Choosing N-representability conditions beyond P, Q and G: 9 electrons in 7 orbitals of the radical cation of sulfurous acid with its S–O3 bond stretched to 2.95 Å

H₂O₃S⁺, the radical cation of sulfurous acid (SMILES OS(=O)O, with its heavy atoms numbered from the left), with its S–O3 bond stretched from 1.42 to 2.95 Å. Bond lengths in Å: O1–S 1.59. We keep 9 electrons in 7 localized ROHF/6-31G orbitals of the doublet, and freeze the other 32. Filled in the mean field: 1 = σ(S–O3), 2 = σ(O1–S), 3 = sp(S), 4 = p(O1). Half filled: 5 = p(O3). Empty: 6 = σ*(S–O3), 7 = σ*(O1–S).

H = Σ h_pq E_pq + ½ Σ (pq|rs)(E_pq E_rs − δ_qr E_ps), where E_pq = a_p†a_q + b_p†b_q, and a and b annihilate up and down electrons. Our bounds are for this finite model, defined by these rounded integrals, with h_pq = h_qp, (pq|rs) = (qp|rs) = (rs|pq) and all others zero. Repulsion integrals under 10 were replaced by their mean field. All energies are in millihartree.
h11 = −3204, h22 = −4534, h33 = −3808, h44 = −3835, h55 = −2639, h66 = −2962, h77 = −3475, h12 = −28, h13 = −85, h14 = −174, h16 = −320, h23 = −234, h24 = 32, h25 = −1, h26 = 46, h27 = −188, h34 = 32, h35 = 2, h36 = −58, h37 = 215, h46 = 162, h47 = 13, h57 = 3, h67 = 57
(11|11) = 394, (11|22) = 303, (11|33) = 383, (11|44) = 240, (11|55) = 369, (11|66) = 383, (11|77) = 318, (22|22) = 709, (22|33) = 371, (22|44) = 593, (22|55) = 152, (22|66) = 262, (22|77) = 567, (33|33) = 610, (33|44) = 268, (33|55) = 187, (33|66) = 301, (33|77) = 419, (44|44) = 725, (44|55) = 153, (44|66) = 239, (44|77) = 482, (55|55) = 850, (55|66) = 510, (55|77) = 162, (66|66) = 446, (66|77) = 271, (77|77) = 514
(12|12) = 11, (13|13) = 59, (14|14) = 10, (15|15) = 13, (16|16) = 176, (17|17) = 15, (23|23) = 21, (24|24) = 43, (27|27) = 151, (36|36) = 33, (37|37) = 57, (46|46) = 40, (47|47) = 21, (56|56) = 25, (67|67) = 11
(11|13) = 20, (11|27) = −52, (11|36) = 18, (11|46) = 32, (22|12) = 13, (22|14) = 36, (22|16) = 101, (22|23) = 32, (22|26) = −18, (22|27) = 115, (22|37) = −72, (22|46) = −76, (22|67) = −12, (33|13) = −11, (33|14) = 24, (33|16) = 134, (33|24) = −11, (33|27) = −88, (33|37) = 22, (44|14) = 24, (44|16) = 56, (44|23) = 11, (44|26) = −18, (44|27) = 173, (44|37) = −57, (44|46) = −118, (44|47) = −13, (44|67) = −12, (55|12) = −12, (55|13) = 16, (55|14) = −57, (55|16) = −238, (55|26) = 19, (55|27) = −14, (55|36) = 23, (55|46) = 83, (66|13) = 13, (66|14) = −25, (66|16) = −100, (66|26) = 10, (66|27) = −22, (66|36) = 17, (66|46) = 46, (77|14) = 29, (77|16) = 105, (77|23) = 15, (77|26) = −13, (77|27) = 54, (77|37) = −34, (77|46) = −52
(12|16) = 10, (12|17) = −12, (13|17) = −10, (13|36) = 44, (14|16) = 40, (14|46) = −11, (15|56) = −18, (16|27) = −27, (16|46) = −38, (17|67) = 11, (23|27) = −11, (23|37) = −31, (24|47) = 23, (24|67) = −11, (27|37) = −16, (27|46) = −48, (37|46) = 11

How cheaply can we bound the energy E of the lowest doublet to within 0.5? The variational 2-RDM (two-electron reduced density matrix) lower bound, or bootstrap, is a semidefinite program. Its unknowns are the one- and two-body moments (expectation values), and it minimizes ⟨H⟩ under conditions that the true state meets. The moments that it finds, the minimizer, need not be those of any state. They can be taken real, and averaged over spin rotations. For an open shell, averaging over rotations makes the program smaller but the bound weaker. We start with the sum rules ⟨N⟩ = 9, ⟨E_pq N⟩ = 9⟨E_pq⟩ and ⟨S²⟩ = ¾, and with ⟨O†O⟩ ≥ 0 for every O that removes two electrons (the P condition), adds two (Q) or moves one (G). At each step we try further conditions, going on to larger ones, up to a limit, if none gains much. We shortlist them by their results, and from that list keep the cheapest that meets the target, or else the cheapest that gains at least nine tenths as much as the best.

For orbital 1, say, α1 = a1†a1, β1 = b1†b1, α1′ = 1 − α1, n1 = E11, m1 = 2 − n1, q1 = n1 − 1, S1 is its spin, and z1, s1 and d1 project on zero, single and double occupation. A configuration lists the number of electrons in each orbital. The upper bound comes from a trial state, here the lowest doublet eigenvector, at −21069.32. Its main configurations, with their weights rounded down, are 2222100 53.3%, 1222110 15.8%, 0222120 15.6%, 1221120 5.9%, 2221110 4.9%, 2121111 0.81%. Numbers are computed in floating point unless they are called proved. Proved bounds are rounded outwards. Unproved energies and gains can be off by 1 in their last digit, as we round them so that they add up. Working uses the printed numbers, an expectation value given without working uses the unrounded moments, and a 0 may be a small number rounded.

Step 1. P, Q and G give −21074.73, which leaves a gap of 5.41. We show a few of the moments, rounded, in units of 10⁻⁴. We mostly pick ones that differ a lot from the trial state's, or that a test below depends on.
moment | meaning | trial state | minimizer
m1n7 | holes in σ(S–O3) times electrons in σ*(O1–S) | 172 | 308
m2n7 | holes in σ(O1–S) times electrons in σ*(O1–S) | 412 | 462
q5n6 | excess electrons in p(O3) times electrons in σ*(S–O3) | 0 | −137
S4·S5 | spin correlation of p(O1) and p(O3) | −492 | 54
S5·S6 | spin correlation of p(O3) and σ*(S–O3) | −187 | 274
E61² | a pair from σ(S–O3) to σ*(S–O3) | −5839 | −6897
E62q5 | an electron from σ(O1–S) to σ*(S–O3), times excess electrons in p(O3) | 0 | −37
Against the trial state, the minimizer changes the terms of H that move no electrons by +19.9. Among the others, it saves most on moving a pair from σ(S–O3) to σ*(S–O3) (−18.6).

To find the numbered tests, we scan thousands of simple inequalities at the minimizer, and pick a few that it breaks, favouring short ones with a large estimated gain. For contrast, we sometimes add one that it meets.

(1) An odd number of electrons in σ(S–O3), σ(O1–S), sp(S) and σ*(O1–S) leaves a net spin. With Y = m1 + m2 + m3 − n7 − 1 and T = S1 + S2 + S3 + S7, Y + 2Tz is odd, so its square is at least 1, and averaging over rotations gives 3Y² + 4T² ≥ 3.
⟨Y²⟩ = ⟨1 − m1 − m2 − m3 + 3 n7 + 2 z1 + 2 z2 + 2 z3 + 2 d7 + 2 m1m2 + 2 m1m3 − 2 m1n7 + 2 m2m3 − 2 m2n7 − 2 m3n7⟩ = 10000 − 4991 − 298 − 196 + 3(414) + 2(1894) + 2(77) + 2(26) + 2(119) + 2(142) + 2(69) − 2(308) + 2(28) − 2(462) − 2(165) = 8597
⟨T²⟩ = ⟨¾ s1 + ¾ s2 + ¾ s3 + ¾ s7 + 2 S1·S2 + 2 S1·S3 + 2 S1·S7 + 2 S2·S3 + 2 S2·S7 + 2 S3·S7⟩ = ¾(1203) + ¾(144) + ¾(143) + ¾(176) + 2(8) + 2(−32) + 2(2) + 2(−2) + 2(−96) + 2(−36) = 937.5
⟨3Y² + 4T² − 3⟩ = 3(8597) + 4(937.5) − 30000 = −459, which is impossible. The trial state gives 119. Mixing in 459/578 ≈ 79% of the trial state would repair it, so alone it can close at most that much of the gap.

Erdahl's T1 condition is ⟨O†O + OO†⟩ ≥ 0 for any sum O of products of three annihilators. The three-body terms cancel.
(2) This tests the amplitude for moving an electron from σ(O1–S) to σ*(S–O3) with the T1 operators u = a5b5a6 and v = a2a5b5, writing (u,v) for ⟨u†v + vu†⟩.
(u,u) = ⟨α5β5α6 + α5′β5′α6′⟩ = ⟨½ − ½ q5 − ½ s5 + ½ q5n6⟩ = 5000 − ½(−19) − ½(9977) + ½(−137) = −47.5, which is already impossible
(v,v) = ⟨α2α5β5 + α2′α5′β5′⟩ = ⟨½ + ½ q5 − ½ s5 − ½ m2q5⟩ = 5000 + ½(−19) − ½(9977) − ½(34) = −15, which is already impossible
(u,v) = ⟨−a6†a2 + a6†a2α5 + a6†a2β5⟩ = ⟨½ E62q5⟩ = ½(−37) = −18.5
For O = 2u + v, (O,O) = 4(−47.5) + (−15) + 4(−18.5) = −279, which is impossible. The trial state gives 0.8.

T2 is like T1, but for products of a creator followed by two annihilators. T2′ extends T2 by letting each of its two squares add its own single annihilators, on any of the same orbitals, to O. Braces limit O to some orbitals. Three sets in braces give the orbitals for each of O's three factors.
A condition's cost is its number of Lagrange multipliers: one for an equation or inequality, and r(r + 1)/2 for each spin block with r rows, which makes 3724 for P, Q and G. Its least eigenvalue is that of its matrix at the current minimizer, in the moments' units, with a row for each distinct product of operators. Its gain is the rise in the bound when we add it and solve again.
To search for good orbitals for a type of condition, we estimate the gains of many choices, solve with up to three of the most promising, and list the best. Other candidates may just take the orbitals of a numbered test. In all we solve with 12 conditions, and list 7.
condition | cost | least eigenvalue | gain
(1) alone | 1 | – | 0.04
(2) alone | 1 | – | 0.07
(2) with any coefficients | 3 | −56 | 0.11
T2′ on {1,5} | 81 | −46 | 0.03
T2 on {5}†{1,6}{1,2,4,6} | 93 | −570 | 1.11
T1 on {5}{1,6}{1,2,4,6} | 93 | −566 | 1.19
T2 on {1,5,6} | 423 | −643 | 0.83
We keep T1 on {5}{1,6}{1,2,4,6}, and the gap falls to 4.22.

Step 2.
moment | meaning | trial state | minimizer
m1n7 | holes in σ(S–O3) times electrons in σ*(O1–S) | 172 | 369
m1q5 | holes in σ(S–O3) times excess electrons in p(O3) | 0 | −171
S4·S5 | spin correlation of p(O1) and p(O3) | −492 | −325
S5·S7 | spin correlation of p(O3) and σ*(O1–S) | −8 | 57
E72 | an electron from σ(O1–S) to σ*(O1–S) | 262 | 282

(3) An odd number of electrons in σ(S–O3), σ(O1–S), sp(S) and σ*(O1–S) leaves a net spin. With Y = m1 + m2 + m3 − n7 − 1 and T = S1 − S2 − S3 − S7, Y + 2Tz is odd, so 3Y² + 4T² ≥ 3.
⟨Y²⟩ = ⟨1 − m1 − m2 − m3 + 3 n7 + 2 z1 + 2 z2 + 2 z3 + 2 d7 + 2 m1m2 + 2 m1m3 − 2 m1n7 + 2 m2m3 − 2 m2n7 − 2 m3n7⟩ = 7695
⟨T²⟩ = ⟨¾ s1 + ¾ s2 + ¾ s3 + ¾ s7 − 2 S1·S2 − 2 S1·S3 − 2 S1·S7 + 2 S2·S3 + 2 S2·S7 + 2 S3·S7⟩ = 1615
⟨3Y² + 4T² − 3⟩ = 3(7695) + 4(1615) − 30000 = −455, which is impossible. The trial state gives 589. So alone it can close at most 455/1044 ≈ 44% of the gap.

(4) An orbital that is empty or doubly occupied acts as a spin ½ (Anderson's pseudospin), which adding a pair flips. W = ¼[(n1 − 1)(n5 − 1) − (E15² + E51²)] is a product of the pseudospins of σ(S–O3) and p(O3). It is ¼ or −¾ if neither is singly occupied, and otherwise 0. So W ≤ ¼(1 − s5).
⟨¼(1 − s5) − W⟩ = ⟨¼ − ¼ q5 − ¼ s5 + ¼ m1q5 + ½ E51²⟩ = 2500 − ¼(−27) − ¼(9969) + ¼(−171) + ½(7) = −24.75, which is impossible. The trial state gives 0.1.

(5) This tests the amplitude for moving an electron from σ(O1–S) to σ*(S–O3) with the T1 operators u = a1a2a7, v = a1a3a7 and w = a1a6a7.
(u,u) = ⟨α1α2α7 + α1′α2′α7′⟩ = ⟨½ n7 + ¼ m1m2 − ¼ m1n7 − ¼ m2n7 + ⅓ S1·S2 + ⅓ S1·S7 + ⅓ S2·S7⟩ = 29
(v,v) = ⟨α1α3α7 + α1′α3′α7′⟩ = ⟨½ n7 + ¼ m1m3 − ¼ m1n7 − ¼ m3n7 + ⅓ S1·S3 + ⅓ S1·S7 + ⅓ S3·S7⟩ = 88
(w,w) = ⟨α1α6α7 + α1′α6′α7′⟩ = ⟨½ m1 − ¼ m1n6 − ¼ m1n7 + ¼ n6n7 + ⅓ S1·S6 + ⅓ S1·S7 + ⅓ S6·S7⟩ = 464
(u,v) = ⟨−a3†a2α1′ + a3†a2α7⟩ = ⟨−⅙ E32m1 + ⅙ E32n7 − ⅙ E31E12 − ⅙ E72E37⟩ = 43
(u,w) = ⟨−a6†a2α1′ + a6†a2α7⟩ = ⟨−⅙ E62m1 + ⅙ E62n7 − ⅙ E61E12 − ⅙ E72E67⟩ = 98
(v,w) = ⟨−a6†a3α1′ + a6†a3α7⟩ = ⟨−⅙ E63m1 + ⅙ E63n7 − ⅙ E61E13 − ⅙ E73E67⟩ = −70
For O = 4u − 2v − w, (O,O) = 16(29) + 4(88) + 464 − 16(43) − 8(98) + 4(−70) = −472, which is impossible. The trial state gives 549. So alone it can close at most 472/1021 ≈ 46% of the gap.

Doublet or quartet limits O to that spin. We can ask that a few orbitals have a positive reduced density matrix, with only the electron numbers and spins that the other orbitals can complete. Its higher moments are new unknowns, shared with any other condition on those orbitals. A density matrix has a row for each allowed state. Higher moments are chosen to make the least eigenvalue as large as possible, even where kept conditions share them.
We solve with 23 conditions, and list 11.
condition | cost | least eigenvalue | gain
(3) alone | 1 | – | 0.04
(5) alone | 1 | – | 0.06
density matrix of {1,5} | 15 | −17 | 0.04
T1 on {1}{7}{2,3,6} | 27 | −44 | 0.15
T1 on {2,5,6} | 37 | −68 | 0.14
T2′ on {1,5} | 81 | −59 | 0.04
density matrices of {1,4,5}, {1,5,6}, {1,5,7} and {2,6,7} | 416 | −10 | 0.96
T1 on {5,7}{1,4,5}{2,5,6} | 513 | −79 | 0.27
T2 on {2,6}†{2,7}{2,3,4,6} | 570 | −67 | 0.33
T1 on {1,2,4,5,6} | 875 | −90 | 0.39
quartet T2 on {1,2,3,4,6,7}†{2,3,6}{3,4,6,7} | 1485 | −70 | 0.67
We keep the density matrices of {1,4,5}, {1,5,6}, {1,5,7} and {2,6,7}, and the gap falls to 3.26.

Step 3.
moment | meaning | trial state | minimizer
s5 | p(O3) singly occupied | 10000 | 9934
q5n6 | excess electrons in p(O3) times electrons in σ*(S–O3) | 0 | −100
S2·S5 | spin correlation of σ(O1–S) and p(O3) | 6 | −84
E72 | an electron from σ(O1–S) to σ*(O1–S) | 262 | 284
E62q5 | an electron from σ(O1–S) to σ*(S–O3), times excess electrons in p(O3) | 0 | −91

(6) Let T = S2 + S3 + S5, the spin of σ(O1–S), sp(S) and p(O3), and X = s5 − s2 − s3. If just 5 is singly occupied, X = 1 and a spin is left over, so T² ≥ ¾. Otherwise X ≤ 0. So T² ≥ ¾X.
⟨T² − ¾X⟩ = ⟨(3/2) s2 + (3/2) s3 + 2 S2·S3 + 2 S2·S5 + 2 S3·S5⟩ = (3/2)(155) + (3/2)(158) + 2(−2) + 2(−84) + 2(−77) = 143.5, so it holds. The trial state gives 334.

(7) This tests the amplitude for moving an electron from σ(O1–S) to σ*(S–O3) with the T1 operators u = a2a5b5 and v = a5b5a6.
(u,u) = ⟨α2α5β5 + α2′α5′β5′⟩ = ⟨½ + ½ q5 − ½ s5 − ½ m2q5⟩ = 5000 + ½(−57) − ½(9934) − ½(19) = −5, which is already impossible
(v,v) = ⟨α5β5α6 + α5′β5′α6′⟩ = ⟨½ − ½ q5 − ½ s5 + ½ q5n6⟩ = 5000 − ½(−57) − ½(9934) + ½(−100) = 11.5
(u,v) = ⟨−a6†a2 + a6†a2α5 + a6†a2β5⟩ = ⟨½ E62q5⟩ = ½(−91) = −45.5
For O = u + v, (O,O) = −5 + 11.5 + 2(−45.5) = −84.5, which is impossible. The trial state gives 0.3.

We solve with 21 conditions, and list 10.
condition | cost | least eigenvalue | gain
T1 on {5}{5,7}{2,4,5,6} | 61 | −55 | 0.24
T2′ on {1,2} | 81 | 43 | 0.00
density matrix of {2,5,6} | 104 | −3.0 | 0.17
density matrices of {1,2,7}, {2,3,7}, {2,5,7} and {4,5,6} | 416 | −2.8 | 0.23
T2 on {5,6,7} | 423 | −8.8 | 0.00
T2 on {2,6,7}†{2,7}{1,2,3,4,7} | 1407 | −40 | 0.16
quartet T2 on {1,2,3,4,6,7}†{2,3,6}{3,4,6,7} | 1485 | −23 | 0.40
density matrices of {1,2,3,7} and {1,2,6,7} | 1694 | −1.3 | 0.76
T1 on {1,2,3,4,6,7} | 2695 | −54 | 0.68
T2 on {2,6,7}†{1,4,6,7}{1,2,4,6,7} | 3093 | −38 | 0.24
We keep the density matrices of {1,2,3,7} and {1,2,6,7}, and the gap falls to 2.50.

Step 4.
moment | meaning | trial state | minimizer
q5n6 | excess electrons in p(O3) times electrons in σ*(S–O3) | 0 | −37
S2·S5 | spin correlation of σ(O1–S) and p(O3) | 6 | −34
S3·S5 | spin correlation of sp(S) and p(O3) | −45 | −71
E61 | an electron from σ(S–O3) to σ*(S–O3) | −103 | −37
E62q5 | an electron from σ(O1–S) to σ*(S–O3), times excess electrons in p(O3) | 0 | −42
Against the trial state, the minimizer changes the terms of H that move no electrons by +4.25. Among the others, it saves most on moving an electron from σ(S–O3) to σ*(S–O3) (−1.56), then an electron from σ(O1–S) to σ*(O1–S) (−1.34), then a pair from sp(S) to σ*(O1–S) (−1.02).

(8) This tests the amplitude for moving an electron from σ(O1–S) to σ*(S–O3) with the T1 operators u = a2a5b5, v = a5b5a6 and w = a4a5b5.
(u,u) = ⟨α2α5β5 + α2′α5′β5′⟩ = ⟨½ + ½ q5 − ½ s5 − ½ m2q5⟩ = 5000 + ½(−23) − ½(9973) − ½(12) = −4, which is already impossible
(v,v) = ⟨α5β5α6 + α5′β5′α6′⟩ = ⟨½ − ½ q5 − ½ s5 + ½ q5n6⟩ = 5000 − ½(−23) − ½(9973) + ½(−37) = 6.5
(w,w) = ⟨α4α5β5 + α4′α5′β5′⟩ = ⟨½ + ½ q5 − ½ s5 − ½ m4q5⟩ = 5000 + ½(−23) − ½(9973) − ½(−2) = 3
(u,v) = ⟨−a6†a2 + a6†a2α5 + a6†a2β5⟩ = ⟨½ E62q5⟩ = ½(−42) = −21
(u,w) = ⟨−a4†a2 + a4†a2α5 + a4†a2β5⟩ = ⟨½ E42q5⟩ = ½(3) = 1.5
(v,w) = ⟨−a6†a4 + a6†a4α5 + a6†a4β5⟩ = ⟨½ E64q5⟩ = ½(−36) = −18
For O = 2u + 2v + w, (O,O) = 4(−4) + 4(6.5) + 3 + 8(−21) + 4(1.5) + 4(−18) = −221, which is impossible. The trial state gives 1.

We solve with 17 conditions, and list 10.
condition | cost | least eigenvalue | gain
(8) alone | 1 | – | 0.08
(8) with any coefficients | 6 | −25 | 0.10
density matrices of {1,2,4}, {1,3,5}, {4,5,6} and {5,6,7} | 416 | −3.2 | 0.08
T2′ on {5,6,7} | 606 | −29 | 0.01
T2 on {1,4,6,7} | 2380 | −14 | 0.03
T1 on {1,2,3,4,6,7} | 2695 | −25 | 0.43
T2′ on {1,4,6,7} | 2928 | −15 | 0.03
T2 on {1,2,3,4,6,7}†{2,7}{2,3,6,7} | 3093 | −9.7 | 0.06
all of T1 | 6958 | −90 | 0.72
T2 on {1,2,3,5,6,7}†{2,3,5}{2,4,5,6} | 8745 | −29 | 0.08
We keep all of T1, and the gap falls to 1.78.

Step 5.
moment | meaning | trial state | minimizer
q5 | excess electrons in p(O3) | 0 | −24
s5 | p(O3) singly occupied | 10000 | 9975
S5·S7 | spin correlation of p(O3) and σ*(O1–S) | −8 | −40
E61 | an electron from σ(S–O3) to σ*(S–O3) | −103 | −68
E73² | a pair from sp(S) to σ*(O1–S) | −723 | −858

We solve with 7 conditions, and list 5.
condition | cost | least eigenvalue | gain
density matrices of {1,2,4}, {1,2,5}, {1,3,4} and {5,6,7} | 416 | −0.12 | 0.01
T1 on {1,2,3,4,5,6} | 2695 | 0.19 | 0.00
T2 on {1,2,3,4,6,7}†{2,3,7}{2,4,6,7} | 8745 | −12 | 0.29
T2′ on {1,2,3,6,7} | 10455 | −9.2 | 0.40
T2 on {2,3,4,6,7}†{1,2,3,4,6,7}{1,2,3,4,6,7} | 19140 | −15 | 0.61
We keep T2 on {2,3,4,6,7}†{1,2,3,4,6,7}{1,2,3,4,6,7}, and the gap falls to 1.17.

Step 6.
moment | meaning | trial state | minimizer
s5 | p(O3) singly occupied | 10000 | 9974
S2·S5 | spin correlation of σ(O1–S) and p(O3) | 6 | 24
S5·S7 | spin correlation of p(O3) and σ*(O1–S) | −8 | −50
E61 | an electron from σ(S–O3) to σ*(S–O3) | −103 | −74
E64 | an electron from p(O1) to σ*(S–O3) | 1111 | 1119

condition | cost | least eigenvalue | gain
density matrices of {1,2,4}, {2,5,7}, {3,5,7} and {5,6,7} | 416 | −0.13 | 0.00
T2 on {1,2,3,4,6} | 9150 | −6.1 | 0.01
T2′ on {1,2,3,6,7} | 10455 | −3.1 | 0.08
T2′ on {1,2,3,4,6,7} | 30201 | −14 | 0.76
We keep T2′ on {1,2,3,4,6,7}, and the gap falls to 0.41.

These six additions cost 58502, and meet the target. Leaving out each addition in turn would lose 0.00, 0.26, 0.01, 0.14, 0.00 and 0.76. So T2 on {2,3,4,6,7}†{1,2,3,4,6,7}{1,2,3,4,6,7}, the costliest that the target can spare, could now be dropped, which would save 19140 and leave a gap of 0.41. For comparison, P, Q and G would leave 2.89 with all of T1 at a cost of 6958, or 0.25 with all of T2′ at a cost of 74781.

For the member of the multiplet with Sz = S, which S₊ annihilates, instead of the average over rotations, P, Q and G alone would cost 10675 and leave an energy gap of 2.62.

For the conditions that we kept, the Lagrange multipliers write H as a constant plus terms with nonnegative expectation values (a sum-of-squares certificate, too long to print). Rounding them and the trial state, checking in exact arithmetic and rounding the result outwards proves −21069.73 ≤ E ≤ −21069.32.
Evaluating the certificate in the trial state shows where the remaining gap is, rounded so as to add up: 0.03 in Q, 0.09 in G, 0.02 in the density matrices of {1,4,5}, {1,5,6}, {1,5,7} and {2,6,7}, 0.02 in the density matrices of {1,2,3,7} and {1,2,6,7}, 0.03 in all of T1 and 0.22 in T2′ on {1,2,3,4,6,7}. The other conditions have under 0.01 each.